The best shape of cluster for the t–J model on the square lattice with diagonal bonds at n = 7/8

Spin-½ electrons move on an infinite two-dimensional lattice, and the operators c are projected so that no site is doubly occupied. The bond vectors, in the lattice basis, are of two types:
  α (sides): (1,0), (0,1), with t = 1, J = 0.4
  β (diagonals): (1,1), (1,−1), with t = 0.25, J = 0.03
Each site has eight bonds.

  H = Σ_bonds [−t T_ij + J(S_i·S_j − (1/4) n_i n_j)],

with T_ij = Σ_σ (c†_iσ c_jσ + h.c.), n_i = n_i↑ + n_i↓ and S_i the spin at i. There are n = 7/8 electrons per site, and e is the ground-state energy per site.

Which of these clusters of six sites gives the highest lower bound on e? Sites are named by position, so 10 is the site at (1,0).
  (a) 00 02 04 11 13 21
  (b) 02 03 10 11 14 22
  (c) 01 03 11 12 20 23
  (d) 03 11 12 20 22 31
  (e) 00 01 02 11 20 22
  (f) 01 02 03 04 10 13
  (g) 00 01 02 10 11 20
  (h) 01 02 10 11 12 21
  (i) 00 01 02 10 11 12

Bounds are rounded outwards (lower ones down, upper ones up), and a tiny safety margin can shift even round values. Gaps come from the printed numbers.

Averaging a ground state over the lattice's symmetries keeps its energy and gives equivalent terms equal means. So if a cluster operator h has the same total coefficient, for each type of term, as one cell of H − μ Σ n_i, then e − 0.875μ = ⟨h⟩, which is at least the lowest level λ of h over all sectors of particle number and Sᶻ. Each bound has its own best μ, and a cluster's means refer to a mixture of the lowest states of h with the right density. A cell has two α bonds and two β bonds, so with the sites numbered as listed, equal weights are:
cluster | bonds | shape | weight of a bond (α, β) | of a site
(a) | α 46, β 14 24 25 35 | tree | 2, 1/2 | 1/6
(b) | α 12 34, β 14 25 46 | tree | 1, 2/3 | 1/6
(c) | α 13 34, β 14 24 35 46 | triangle, three dangling sites | 1, 1/2 | 1/6
(d) | α 23 35, β 13 24 25 46 56 | triangle, 4-ring, one dangling site | 1, 2/5 | 1/6
(e) | α 12 23 24, β 14 34 45 46 | two triangles, two dangling sites | 2/3, 1/2 | 1/6
(f) | α 12 23 34 36, β 15 26 46 | two triangles, two dangling sites | 1/2, 2/3 | 1/6
(g) | α 12 14 23 25 45 46, β 15 24 35 56 | six triangles | 1/3, 1/2 | 1/6
(h) | α 12 14 25 34 45 46, β 13 15 24 36 56 | seven triangles | 1/3, 2/5 | 1/6
(i) | α 12 14 23 25 36 45 56, β 15 24 26 35 | eight triangles | 2/7, 1/2 | 1/6

Upper bounds come from trial states. Uncorrelated sites, filled at random, have energy about −0.1646. A Fermi sea with one fixed spin direction on each site in a quadrupled cell (a net spin of 0.19 per site, densities that differ by up to 0.28 on equivalent sites) gives e ≤ −0.4472. Separate strips holding 13/16 of the bonds, in matrix-product states of bond dimension 120, give e ≤ −0.6536. A gap is the distance from a lower bound to −0.6536, relative to the energy −0.1646 + 0.6536 = 0.4890 gained over the uncorrelated sites.

Each bound is at its best μ. N lists the particle numbers in one optimal mixture, with uncertified probabilities.
cluster | equal weights | optimized weights | gap | N | seconds
(a) | −1.7409 | −1.2267 | 117% | 4 (0.02), 5 (0.71), 6 (0.27) | 0.2
(b) | −1.3220 | −1.2102 | 114% | 5 (0.75), 6 (0.25) | 0.1
(c) | −1.4508 | −1.0657 | 84% | 5 (0.75), 6 (0.25) | 0.2
(d) | −1.4432 | −1.0656 | 84% | 5 (0.75), 6 (0.25) | 0.2
(e) | −1.1878 | −0.9588 | 62% | 4 (0.01), 5 (0.73), 6 (0.26) | 0.2
(f) | −1.1079 | −0.9516 | 61% | 5 (0.75), 6 (0.25) | 0.3
(g) | −0.9127 | −0.8313 | 36% | 4 (0.20), 5 (0.35), 6 (0.45) | 0.2
(h) | −0.8945 | −0.8037 | 31% | 4 (0.183), 5 (0.384), 6 (0.433) | 0.3
(i) | −0.8698 | −0.8212 | 34% | 4 (0.29), 5 (0.17), 6 (0.54) | <0.1

Cluster (h) is best after optimization, while with equal weights (i) is best. Here a cluster with more bonds always gives the better optimized bound. Reweighting helps (a) most, by 0.5142.

The weights of (a), at μ = 3.29, round to
  h = −2 T_46 − 0.25 T_14 − 0.25 T_24 + 0.8 S_4·S_6 + 0.03 S_1·S_4 + 0.03 S_2·S_4 − 0.2 n_4 n_6 − 0.65 n_1 n_4 + 0.265 n_2 n_5 + 0.37 n_3 n_5 + 0.44 n_1 − 0.48 n_2 − 0.38 n_3 − n_4 − 0.64 n_5 − 1.23 n_6.
With 0, 1, 2, … electrons the lowest levels are about 0.00, −3.14, −3.78, −4.092, −4.102, −4.109, −4.106. The proved minimum gives e ≥ −4.1091 + 3.29 × 0.875 ≥ −1.2304. A separate certificate, not shown, has less rounded coefficients, and its own minimum over all particle numbers gives −1.2267.

The weights of (i), at μ = 2.3, round to
  h = −1.33(T_12 + T_23 + T_45 + T_56)/4 − 0.38(T_14 + T_36)/2 − 0.29 T_25 − 0.5(T_15 + T_24 + T_26 + T_35)/4 + 0.55(S_1·S_2 + S_2·S_3 + S_4·S_5 + S_5·S_6)/4 + 0.25 S_2·S_5 + 0.06(S_1·S_5 + S_2·S_4 + S_2·S_6 + S_3·S_5)/4 − 0.89(n_1 n_2 + n_2 n_3 + n_4 n_5 + n_5 n_6)/4 + 0.28(n_1 n_4 + n_3 n_6)/2 + 0.41 n_2 n_5 − 0.015(n_1 n_5 + n_2 n_4 + n_2 n_6 + n_3 n_5)/4 − 1.12(n_1 + n_3 + n_4 + n_6)/4 − 1.18(n_2 + n_5)/2.
The levels are about 0.00, −1.35, −2.27, −2.68, −2.833, −2.836, −2.834. The proved minimum gives e ≥ −2.8357 + 2.3 × 0.875 = −0.8232. A separate certificate with less rounded coefficients gives −0.8212.

For (h), at μ = 2.43, h is the sum over rows of the coefficient times the average of the operators.
operators | equal share | mean at equal shares (uncertified) | optimized coefficient, rounded
T_ij on α bonds, total −2:
  T_12, T_25 | 1/3 | 0.13 | −0.77
  T_14, T_45 | 1/3 | 0.24 | −0.94
  T_34, T_46 | 1/3 | 0.33 | −0.29
T_ij on β bonds, total −0.5:
  T_13, T_56 | 2/5 | 0.13 | −0.02
  T_15 | 1/5 | 0.04 | −0.19
  T_24 | 1/5 | 0.11 | −0.29
  T_36 | 1/5 | 0.23 | 0
S_i·S_j on α bonds, total 0.8:
  S_1·S_2, S_2·S_5 | 1/3 | −0.39 | 0.01
  S_1·S_4, S_4·S_5 | 1/3 | −0.16 | 0.38
  S_3·S_4, S_4·S_6 | 1/3 | −0.24 | 0.41
n_i n_j on α bonds, total −0.2:
  n_1 n_2, n_2 n_5 | 1/3 | 0.84 | 0
  n_1 n_4, n_4 n_5 | 1/3 | 0.66 | 0.11
  n_3 n_4, n_4 n_6 | 1/3 | 0.63 | −0.31
S_i·S_j on β bonds, total 0.06:
  S_1·S_3, S_5·S_6 | 2/5 | 0.05 | 0.04
  S_1·S_5 | 1/5 | 0.13 | 0.04
  S_2·S_4 | 1/5 | 0.05 | 0.02
  S_3·S_6 | 1/5 | −0.14 | −0.04
n_i n_j on β bonds, total −0.015:
  n_1 n_3, n_5 n_6 | 2/5 | 0.78 | 0.25
  n_1 n_5 | 1/5 | 0.81 | −0.16
  n_2 n_4 | 1/5 | 0.69 | −0.085
  n_3 n_6 | 1/5 | 0.75 | −0.02
n_i, total −2.43:
  n_1, n_5 | 1/3 | 0.90 | −1.35
  n_2 | 1/6 | 0.93 | −0.59
  n_3, n_6 | 1/3 | 0.87 | 0.03
  n_4 | 1/6 | 0.76 | −0.52
The levels are about 0.00, −1.72, −2.81, −2.88, −2.933, −2.933, −2.932. The proved minimum gives e ≥ −2.9329 + 2.43 × 0.875 ≥ −0.8067. A separate certificate with less rounded coefficients gives −0.8037. Equal weights let ⟨S_1·S_5⟩ exceed ⟨S_3·S_6⟩ by 0.27, and the optimum brings both to about 0.09.

The gap 0.1501 of (h) splits among the terms of H by the difference of their uncertified means:
term | coefficient per site | mean in the bound | in the best trial state | part of the gap
T_ij on α bonds | −2 | 0.196 | 0.150 | 0.092
T_ij on β bonds | −0.5 | 0.086 | 0.063 | 0.012
S_i·S_j on α bonds | 0.8 | −0.263 | −0.202 | 0.049
n_i n_j on α bonds | −0.2 | 0.760 | 0.762 | −0.0004
S_i·S_j on β bonds | 0.06 | 0.092 | 0.050 | −0.003
n_i n_j on β bonds | −0.015 | 0.764 | 0.763 | 0.00002

Two shapes can share H, each adding its own λ. Pairing (h) with (a), (b), (c), (d), (e), (f), (g) or (i) gains nothing at this precision.

Result: −0.8037 ≤ e ≤ −0.6536, a gap of 31%. The lower bound comes from the separate certificate for cluster (h). The best mean-field energy found, −0.4472, is too high by 0.2064 to 0.3565.

With J set to zero, the optimized bounds become (a) −0.6251, (b) −0.6251, (c) −0.6251, (d) −0.6200, (e) −0.5734, (f) −0.5734, (g) −0.4507, (h) −0.4507 and (i) −0.4495, so now (i) is best.